Lowest level of a dodecomino with free and repulsive walls

A · B · ·
C D E F G
H I J K L

In the union of these 12 unit squares, a particle has the energy ∫|∇ψ|² + ∮αψ², so that ∂ψ/∂n + αψ = 0 on the boundary. Here α = 0.5 along the right of GL; and α = 0 (free, or Neumann) on every other wall. Bound the lowest eigenvalue λ, in the continuum. Then bound the probabilities of some well-occupied squares.

Bounds, including those on probabilities, are rounded outwards (lower ones down, upper ones up). Gaps and the probabilities' ranges come from the printed bounds.

A constant ψ gives λ ≤ (0.5×2)/12 = 1/12. Along a straight run of squares, the energy per unit probability is at least the lowest level of an interval with the same length and end coefficients.

direction | runs | length | α at the ends | level ≥
along x | A, B | 1 | 0, 0 | 0
along x | CDEFG, HIJKL | 5 | 0, 0.5 | 0.0521
along y | ACH, BEJ | 3 | 0, 0 | 0
along y | DI, FK, GL | 2 | 0, 0 | 0

No square's two runs are cheaper than A's, so slicing gives only λ ≥ 0.

From above, try a piecewise bilinear ψ with these corner values:

20 20 17 17  ·  ·
20 19 17 16 12  8
19 19 17 15 12  8
19 19 17 15 12  8

Summed over A to L, ∫|∇ψ|² = (4 + 4 + 4 + 24 + 16 + 76 + 96 + 0 + 24 + 24 + 54 + 96)/6 = 211/3 and ∫ψ² = (14044 + 10102 + 13342 + 11676 + 9514 + 6844 + 3648 + 12996 + 11676 + 9228 + 6588 + 3648)/36 = 56653/18. The integral of ψ² is 128 where α = 0.5. So λ ≤ 2418/56653 ≤ 0.04269.

Hersch's method gives each shared edge its own number p, and adds p∫ψ² over that edge to the energy on one side and −p∫ψ² on the other, which changes nothing in total. Each square then separates into intervals with these Robin coefficients at their ends (α at walls), and λ is at least the lowest square's level. The table gives each interval's two coefficients and its ground state, with rounded constants and coordinates measured within the square, and adds up the exact levels, each rounded down.

square | x ends: ground state | y ends: ground state | level ≥
A | (0, 0): 1 | (0.042, 0): cos(0.204(1−y)) | 0.0414
B | (0, 0): 1 | (0.042, 0): cos(0.204(1−y)) | 0.0414
C | (0, 0.071): cos(0.263x) | (0.015, −0.042): cosh(0.167y + 0.090) | 0.0693 − 0.0279 = 0.0414
D | (−0.071, 0.107): cos(0.168x + 0.40) | (0.013, 0): cos(0.114(1−y)) | 0.0280 + 0.0129 = 0.0409
E | (−0.107, 0.207): cos(0.274x + 0.37) | (0.009, −0.042): cosh(0.184y + 0.049) | 0.0753 − 0.0338 = 0.0415
F | (−0.207, 0.305): sin(0.184(1−x) + 0.54) | (0.008, 0): cos(0.0893(1−y)) | 0.0337 + 0.0079 = 0.0416
G | (−0.305, 0.5): sin(0.200(1−x) + 0.38) | (0.001, 0): cos(0.0316(1−y)) | 0.0398 + 0.0009 = 0.0407
H | (0, 0.057): cos(0.237x) | (0, −0.015): cosh(0.123y) | 0.0559 − 0.0151 = 0.0408
I | (−0.057, 0.119): cos(0.233x + 0.24) | (0, −0.013): cosh(0.114y) | 0.0540 − 0.0131 = 0.0409
J | (−0.119, 0.193): cos(0.223x + 0.49) | (0, −0.009): cosh(0.0950y) | 0.0498 − 0.0091 = 0.0407
K | (−0.193, 0.303): cos(0.223x + 0.71) | (0, −0.008): cosh(0.0896y) | 0.0496 − 0.0081 = 0.0415
L | (−0.303, 0.5): sin(0.207(1−x) + 0.39) | (0, −0.001): cosh(0.0316y) | 0.0426 − 0.0011 = 0.0415

Hence λ ≥ 0.0407, set by G and J. Subdividing tightens this. Each row below uses the optimal p on its grid for the lower bound, and Rayleigh–Ritz with piecewise biquadratic functions for the upper one. Graded parts grow as 1:3:5:… from both ends.

parts per side | numbers p | functions | lower | upper | gap/upper | time
1 | 15 | 67 | 0.04126 | 0.04173 | 1.1% | 5 ms
2 equal | 78 | 229 | 0.04150 | 0.04168 | 0.43% | 10 ms
4 graded | 348 | 841 | 0.041599 | 0.041650 | 0.12% | 20 ms
8 graded | 1464 | 3217 | 0.041631 | 0.041645 | 0.034% | 90 ms
16 graded | 6000 | 12577 | 0.0416408 | 0.0416443 | 0.0084% | 0.4 s

Add a potential ±v where the ground state has probability P. As a trial state it gives λ(±v) ≤ λ ± vP, so with λ ≤ 0.0416443, Hersch's lower bounds on λ(+v) and λ(−v) confine P.

place | v | λ(+v) ≥ | λ(−v) ≥ | proved range of P | best trial state
A | 0.005 | 0.0422639 | 0.0410067 | 12.3% to 12.8% | 12.6%
C | 0.01 | 0.0428231 | 0.0404442 | 11.7% to 12.1% | 11.9%
H | 0.01 | 0.0427888 | 0.0404766 | 11.4% to 11.7% | 11.6%
D | 0.02 | 0.0437302 | 0.0395310 | 10.4% to 10.6% | 10.5%